Weighted clusters for the SU(4) Heisenberg model on the triangle-decorated hyperhoneycomb lattice, J = (1, 1, 1, 1)

SU(4) spins, each with four colours, sit on the infinite hyperhoneycomb lattice with an extra site joined to both ends of every bond. Its 3D cell has ten sites (A1 to A4, B1, B2, C1 to C4), and A4(0,0,1) is A4 shifted by (0,0,1) cells. Each cell's 18 bonds form four symmetry classes:
class 1, J₁ = 1: A1–A4(0,0,1), A2–A3 (original bonds, making dimers)
class 2, J₂ = 1: A1–B1, A2–B2, A3–B2, A4–B1(0,0,−1) (making three-site paths)
class 3, J₃ = 1: A1–A2, A1–A2(0,1,0), A3–A4, A3–A4(1,0,0) (original bonds, making chains)
class 4, J₄ = 1: A1–C1, A1–C2, A2–C1, A2–C2(0,−1,0), A3–C3(1,0,0), A3–C4, A4–C3, A4–C4 (making chains)
H = Σ J Pᵢⱼ counts each bond once. Pᵢⱼ swaps two sites' colours. Bound the ground-state energy per site, e.

Bounds are rounded outwards (lower ones down, upper ones up), and a tiny safety margin can shift even round values. Gaps and percentages come from the printed numbers.

Let p₁, p₂, p₃, p₄ be the means of ⟨P⟩ over each class. Then e = 0.2 p₁ + 0.4 p₂ + 0.4 p₃ + 0.8 p₄. The contents of Young diagrams with at most four rows show p₁ + p₂ + 2p₄ ≥ −3 on a four-arm star (A1, B1, C1, C2, A4(0,0,1)) and p₂ + 2p₃ + 2p₄ ≥ −3 on a five-arm star (A1, A2, B1, C1, C2, A2(0,1,0)). Multiplying by 0.2 and 0.2 and summing gives e ≥ −1.2000.

Any state bounds e from above. These repeat a unit along the given cell vectors, perhaps with commuting or disjoint gates on top, so that interval arithmetic can evaluate them on the infinite lattice.
optimized unit | repeated by | e ≤
ten unentangled spins | (1,0,0) (0,1,0) (0,0,1) | 10⁻⁶
one 8-site, one 7-site and one 5-site cluster | (1,0,0) (0,2,0) (0,1,−1) | −0.6853
two 7-site and one 6-site cluster joined by six 2-site gates | (1,1,−2) (1,0,0) (0,1,0) | −0.7304

For Anderson's cluster bound, spread one cell's total couplings, 2 for p₁, 4 for p₂, 4 for p₃ and 8 for p₄, over the matching terms in a cluster, to make an operator W. Averaged over its symmetry copies, ⟨W⟩ = 10e in the ground state, so e ≥ λ/10 for its lowest eigenvalue λ. The weights can be tuned, and other terms added with weights that cancel over equivalent places, since neither changes that average. These are four of 20 clusters tried with tuned weights, each the best trade-off of bound and simplicity in its size range, except II, picked as a weaker contrast:
I, A1 with its six neighbours: A1, B1, A4(0,0,1), C1, C2, A2, A2(0,1,0)
II, C1 with its two neighbours and four further sites: C1, A1, A2, B1, B2, A3, A4(0,0,1)
III, A1 with its six neighbours and two further sites: A1, B1, A4(0,0,1), C1, C2, A2, A2(0,1,0), C3(0,0,1), C4(0,0,1)
IV, C1 with its two neighbours and seven further sites: C1, A1, A2, B1, A4(0,0,1), B2, A3, C2, A2(0,1,0), C2(0,−1,0)

The table has certified lower bounds on e, with the number of free weights in brackets. The gap is from a row's best bound to the best trial state's energy, relative to 1.1804, that state's depth below the infinite-temperature energy 0.45.
cluster | sites | bonds by class | equal weights | tuned weights | added pair terms | added three-site terms | gap | seconds
I | 7 | 1+2+2+4 | −1.2001 | −1.0301 (2) | none free | none free | 25% | 0.5
II | 7 | 2+4+1+2 | −1.4828 | −1.4015 (1) | none free | none free | 57% | 0.5
III | 9 | 1+2+2+6 | −1.2216 | −1.0296 (3) | −1.0261 (6) | not run | 25% | 1
IV | 10 | 2+4+2+5 | −1.2068 | −1.0273 (9) | −1.0122 (25) | not run | 24% | 11
On IV, tuned weights close 38% of the gap from −1.2068 and added pair terms 3.2%.

Number the sites of I from 1 to 7. Each row's terms share its weight evenly.
for | terms | equal weight | mean in a ground state of that W | tuned weight
p₁ | 1–3 | 2 | −0.500 | 2
p₂ | 1–2 | 2 | −0.500 | 3.53
p₂ | 2–3 | 2 | −1.000 | 0.47
p₃ | 1–6, 1–7 | 4 | −0.500 | 4
p₄ | 1–4, 1–5 | 4 | −0.500 | 7.06
p₄ | 4–6, 5–7 | 4 | −1.000 | 0.94
Equal weights let p₄ be −1.000 on 4–6 but −0.500 on the equivalent 1–4. Tuning gives these two terms the weights 0.47 and 3.5, and both means become −0.739 in a mixture of the tuned W's lowest states. For the Young diagrams [3,2,1,1], [2,2,2,1], [4,1,1,1], [3,3,1], [4,2,1], W's lowest levels are −10.3009, −9.9658, −9.8782, −7.2268, −6.4984, and no other sector goes below the least of them. With these rounded weights, interval Cholesky factorization proves W ≥ −10.3010, so e ≥ −1.0301.

The best lower bound is the table's entry for IV with added pair terms, whose certificate isn't printed. So −1.0122 ≤ e ≤ −0.7304, which is 0.7304 to 1.0122 below the unentangled state's 0.
uncertified mean | optimum of cluster IV | best trial state | difference × coefficient in e
p₁ | −0.3555 | −0.0649 | 0.0581
p₂ | −0.7895 | −0.5170 | 0.1090
p₃ | −0.1895 | −0.0853 | 0.0417
p₄ | −0.6869 | −0.5957 | 0.0730
The last column adds up to 0.2818, which is cluster IV's gap.

Retuning cluster I, without added terms, at other values of J₃ gives these bounds, beside its uncertified means:
J₃ | e ≥ | p₁ | p₂ | p₃ | p₄
0.25 | −1.0088 | −0.66 | −0.91 | 0.09 | −0.65
0.5 | −1.0047 | −0.57 | −0.89 | −0.003 | −0.67
0.75 | −1.0113 | −0.40 | −0.82 | −0.13 | −0.70
1.25 | −1.0581 | −0.13 | −0.66 | −0.32 | −0.76
1.5 | −1.0924 | −0.06 | −0.60 | −0.37 | −0.77
2 | −1.1775 | −0.0001 | −0.31 | −0.69 | −0.63
Used as a trial state at another J₃, the original ground state has energy e + (0.4 p₃)(J₃ − 1), which can't be below that row's bound. Since e ≤ −0.7304, J₃ = 0.25 gives p₃ ≤ (−1.0088 + 0.7304)/(−0.3) ≤ 0.928.